Weighted cluster bounds for the infinite-U Hubbard model on the maple-leaf lattice at n = 1/2

Spin-½ electrons move on an infinite two-dimensional lattice with sites A, B, C, D, E and F in each cell, and the operators c are projected so that no site is doubly occupied. Each cell's bonds, with the far end's cell offset in brackets, are of three types:
  α: A–B, A–F, B–C, C–D, D–E, E–F
  β: A–D(1,0), B–E(0,1), F–C(1,−1)
  γ: A–E(1,0), B–D(1,0), B–F(0,1), C–E(0,1), A–C(1,−1), F–D(1,−1)
Each site has five bonds.

  H = −Σ_bonds t T_ij,

with T_ij = Σ_σ (c†_iσ c_jσ + h.c.) and n_i = n_i↑ + n_i↓. Here t = −1. There are n = 1/2 electrons per site, or 3 per cell, and e is the ground-state energy per site. How well do clusters of 2 to 10 sites bound e from below?

Bounds are rounded outwards (lower ones down, upper ones up). Unless stated otherwise, gaps and percentages come from the printed numbers.

Single bonds. First write H as a sum of two-site operators h.
  α, 6 per cell: h = T_12. With N = 0 to 2 electrons the lowest levels are 0, −1 and 0.
  β, 3 per cell: the same h as α.
  γ, 6 per cell: the same h as α.
The minima add, so e ≥ [6 × (−1) + 3 × (−1) + 6 × (−1)]/6 = −2.5000.

Upper bounds come from trial states. Uncorrelated sites, filled at random, have energy 0. A Fermi sea with one fixed spin direction on each site (a net spin of 0.25 per site) gives e ≤ −0.9183. Separate strips holding 9/10 of the bonds, in matrix-product states of bond dimension 50, give e ≤ −0.8488. A gap is the distance from a lower bound to −0.9183, relative to the energy 0.9183 gained over the uncorrelated sites.

Anderson's clusters. Averaging a ground state over the lattice's symmetries keeps its energy and gives equivalent terms equal means. All sites are equivalent. So if a cluster operator h has the same total coefficient, for each type of term, as one cell of H − μ Σ n_i, then 6e − 3μ = ⟨h⟩, which is at least the lowest level λ of h over all sectors of particle number and Sᶻ. Each bound has its own best μ, and a cluster's means refer to a mixture of the lowest states of h with the right density. The table gives the lower bound on e when each total is shared equally, and when the shares are optimized. Sites are named by position, so B10 is site B of cell (1,0).
row | sites | shape | bonds | largest sector | equal weights | optimized | gap | seconds
(a) | A00 B00 D10 | triangle | 1α 1β 1γ | 6 | −1.4362 | −1.4143 | 54% | <0.1
(b) | A00 B00 F01 D10 | two triangles | 1α 1β 3γ | 12 | −1.4382 | −1.2670 | 38% | <0.1
(c) | A00 B00 E01 F01 D10 | three triangles | 2α 2β 3γ | 30 | −1.2698 | −1.2513 | 36% | <0.1
(d) | A00 B00 E01 F01 C10 D10 | four triangles | 3α 3β 3γ | 90 | −1.2676 | −1.2513 | 36% | <0.1
(e) | A00 B00 C00 E01 F01 D10 | four triangles | 3α 2β 4γ | 90 | −1.2288 | −1.1184 | 22% | 0.3
(f) | A00 B00 C00 E01 F01 C10 D10 | five triangles | 4α 3β 4γ | 210 | −1.1527 | −1.0887 | 19% | 0.5
(g) | A01 B01 F01 F02 C10 C11 D11 E11 | six triangles | 4α 3β 6γ | 560 | −1.1587 | −1.0516 | 15% | 0.6
(h) | A00 B00 C00 A01 E01 F01 C10 D10 | six triangles | 5α 3β 5γ | 560 | −1.1087 | −1.0339 | 13% | 1
(i) | A00 B00 C00 A01 E01 F01 C10 D10 E10 | seven triangles | 6α 3β 6γ | 1680 | −1.0479 | −0.9987 | 8.8% | 2
(j) | A01 B01 C01 F01 E02 F02 C10 C11 D11 E11 | eight triangles | 6α 4β 7γ | 4200 | −1.0939 | −1.0097 | 10% | 37
With equal weights (b), (g) and (j) each lose to some smaller cluster. Optimized, (h) with 8 sites beats every equal-weight row.

Number the sites as listed, from 1. Row (a) has bonds α 12, β 13, γ 23. Its optimized weights, at μ = −2, round to
  h = 6 T_12 + 3 T_13 + 6 T_23 + 3 n_1 + 6 n_2 + 3 n_3.
With 0, 1, 2, … electrons the lowest levels are about 0.00, −2.485, −2.485, 12.00. The proved minimum gives e ≥ [−2.4853 − 2 × 3]/6 ≥ −1.4143.

Row (d) has bonds α 12 34 56, β 16 23 45, γ 24 26 46. Its optimized weights, at μ = 0, round to
  h = 6(T_12 + T_34 + T_56)/3 + 3(T_16 + T_23 + T_45)/3 + 6(T_24 + T_26 + T_46)/3 − 1.28(n_1 + n_3 + n_5)/3 + 1.28(n_2 + n_4 + n_6)/3.
The levels are about 0.00, −2.82, −5.65, −7.508, −6.92, −5.86, 0.00. The proved minimum gives e ≥ −7.5076/6 ≥ −1.2513.

Row (e) has bonds α 12 23 45, β 16 24, γ 25 26 34 56. Its optimized weights, at μ = −0.72, round to
  h = 1.65 T_12 + 2.94 T_23 + 1.41 T_45 + 0.47 T_16 + 2.53 T_24 + 2.94 T_25 + 1.48 T_26 + 1.48 T_34 + 0.1 T_56 + 0.32 n_1 + 1.85 n_2 + 1.74 n_4 − 0.04 n_5 + 0.45 n_6.
The levels are about 0.00, −3.78, −4.535, −4.551, −4.546, −3.17, 4.32. The proved minimum gives e ≥ [−4.5509 − 0.72 × 3]/6 ≥ −1.1185. A separate certificate, not shown, has less rounded coefficients, and its own minimum over all particle numbers gives −1.1184.

Row (i) has bonds α 12 23 46 56 78 89, β 18 25 67, γ 19 26 28 35 47 68. In its certificate, at μ = −0.74, h is the sum over rows of the coefficient times the average of the operators.
operators | equal share | mean at equal shares (uncertified) | optimized coefficient, rounded
T_ij on α bonds, total 6:
  T_12, T_56, T_78 | 1/2 | −0.42 | 3.14
  T_23, T_46, T_89 | 1/2 | −0.36 | 2.86
T_ij on γ bonds, total 6:
  T_19, T_35, T_47 | 1/2 | −0.61 | 1.49
  T_26, T_28, T_68 | 1/2 | −0.37 | 4.51
n_i, total 4.44:
  n_1, n_5, n_7 | 1/3 | 0.54 | 1.13
  n_2, n_6, n_8 | 1/3 | 0.54 | 2.74
  n_3, n_4, n_9 | 1/3 | 0.41 | 0.57
The terms that leave no choice add 3(T_18 + T_25 + T_67)/3.
The levels are about 0.00, −1.58, −3.16, −3.72, −3.771, −3.769, −3.774, −2.33, −0.65, 4.44. The proved minimum gives e ≥ [−3.7741 − 0.74 × 3]/6 ≥ −0.9991. A separate certificate with less rounded coefficients gives −0.9987. Equal weights let ⟨T_26⟩ exceed ⟨T_19⟩ by 0.24, and the optimum brings both to about −0.33.

Reweighting (i) gains 0.0492, or 38% of its gap at equal weights. By the unrounded bounds of separate runs, reweighting only T_ij gives 59% of that gain and only n_i gives 17%.

The gap 0.0804 of (i) splits among the terms of H by the difference of their uncertified means:
term | coefficient per site | mean in the bound | in the best trial state | part of the gap
T_ij on α bonds | 1 | −0.5068 | −0.4165 | 0.090
T_ij on β bonds | 0.5 | −0.3331 | −0.4449 | −0.056
T_ij on γ bonds | 1 | −0.3253 | −0.2794 | 0.046

Result: −0.9987 ≤ e ≤ −0.9183, a gap of 8.8%. The lower bound comes from the separate certificate for row (i).